Torsional levels of 2,3-dichloro-1,3-butadiene

Let φ be the C–C–C–C dihedral angle of 2,3-dichloro-1,3-butadiene (SMILES C=C(Cl)C(=C)Cl). In cm⁻¹, on 2π-periodic functions,

H = −(d/dφ)F(d/dφ) + V, F = 0.404 + 0.011 cos φ + 0.018 cos 2φ,
V = 1117 + 411 cos φ − 225 cos 2φ + 598 cos 3φ + 146 cos 4φ + 29 cos 5φ.

V was fitted to MP2/def2-TZVP energies along a relaxed scan (rms error 30 cm⁻¹), and F to the inverse reduced moment of inertia; the rounded numbers define H. Let E₀ < E₁ < … be the levels whose states are even in φ. Bound the ground level E₀ and the spacings above it, and find what they prove about the shape of 2,3-dichloro-1,3-butadiene. All claims are about this model, not about experiment.

Bounds, including derived ones, the tabulated min U and any figure marked "at least", are rounded outwards (lower ones down, upper ones up). Percentages come from the printed numbers.

Between 0° and 180°, V peaks at 0° (2076.0) and 106° (1674.4). The well at 54° has V = 741.194 and V″ = 6512.86, so its harmonic quantum is √(2·0.405098·6512.86) = 72.641 and its harmonic ground level 777.515. The well at 180° has V = 0.000 and V″ = 5082.00, so its harmonic quantum is √(2·0.411000·5082.00) = 64.633 and its harmonic ground level 32.317.

For any S(φ), Barta's inequality with exp S gives E₀ ≥ min U, where U = V − (FS′)′ − FS′². A cosine series S makes U a polynomial in cos φ, whose minimum is checked by Sturm's theorem.

S = −49.9 cos φ gives U ≈ 625.2 + 384.4 cos φ + 255.0 cos 2φ + 603.5 cos 3φ + 157.2 cos 4φ + 29.0 cos 5φ, with the minima 21.5 at 61° and 20.5 at 180°.

S = −58.19 cos φ + 4.986 cos 2φ gives a U with the minima 32.1181 at 67° and 32.1019 at 175°.

S = −58.73151 cos φ + 6.148024 cos 2φ + 0.5732562 cos 3φ gives a U with the minima 32.125533 at 74°, 32.125527 at 172° and 32.125527 at 180°.

cosines in S | best min U found | distance to the upper bound 32.125686, relative to the zero-point energy 32.1 | time
1 | 20.5 | 36% | 90 ms
2 | 32.101 | 0.077% | 100 ms
3 | 32.12552 | 0.00052% | 200 ms

Excited levels need another argument. Keep cos mφ for m ≤ M. Within the omitted waves H ≥ 0.385m², and only the first 5 of them couple back, so a finite matrix bounds every level from below. That floor passes E₇ only from m ≈ √(777.2/0.385) = 44.9. The upper ends are Ritz values, and the results after this table use M = 70. Rows that would repeat the one above are left out.

M | E₀ | E₇ | time
10 | [−180, 54] | [111, 1495] | 10 ms
20 | [−57, 33] | [260, 945] | 20 ms
30 | [32.1208, 32.1267] | [449, 849] | 30 ms
40 | [32.125685, 32.125686] | [646, 782] | 40 ms
50 | [32.125685, 32.125686] | [777.202253, 777.202254] | 50 ms

In this table Barta's bound with 3 cosines is passed at M = 40. The lowest harmonic level, 32.317, is too high by at least 0.19.

With E₁ in [159.2704, 159.2705], the spacing E₁ − E₀ is 127.14 to 127.15. The same truncation works in the other sector, where the bounds are subtracted before rounding. Among sin mφ, the lowest level is 63.927 to 63.928 above E₀. E₀ is about 1642.3 below the lowest peak, at 106°.

Which levels belong to the well at 54°? A Ritz vector's residual, over the certified distance to the neighbouring levels, bounds the error in any probability (Davis–Kahan), here by 3×10⁻⁵. The weights from 0° to 106°, with its symmetric images, are:

level | energy | weight
E₀ | [32.125685, 32.125686] | ≤ 0.001
E₁ | [159.2704, 159.2705] | ≤ 0.001
E₂ | [283.5432, 283.5433] | ≤ 0.001
E₃ | [404.8841, 404.8842] | ≤ 0.001
E₄ | [523.2240, 523.2241] | ≤ 0.001
E₅ | [638.4825, 638.4826] | ≤ 0.001
E₆ | [750.5655, 750.5656] | ≤ 0.001
E₇ | [777.202253, 777.202254] | ≥ 0.999

So E₇ is the first of these levels to lie mostly in that range, and it is below the well's rim, 1674.4. That conformer of 2,3-dichloro-1,3-butadiene is 745.07 to 745.08 cm⁻¹ above the ground level. Against the well at 180°, the minima alone would say 741.19, and the harmonic levels 745.20.

Gaps and ratios use the printed bounds unless stated. Intermediate decimals and uncertified values are each rounded from full precision, but the harmonic levels and the differences between wells use the printed ones.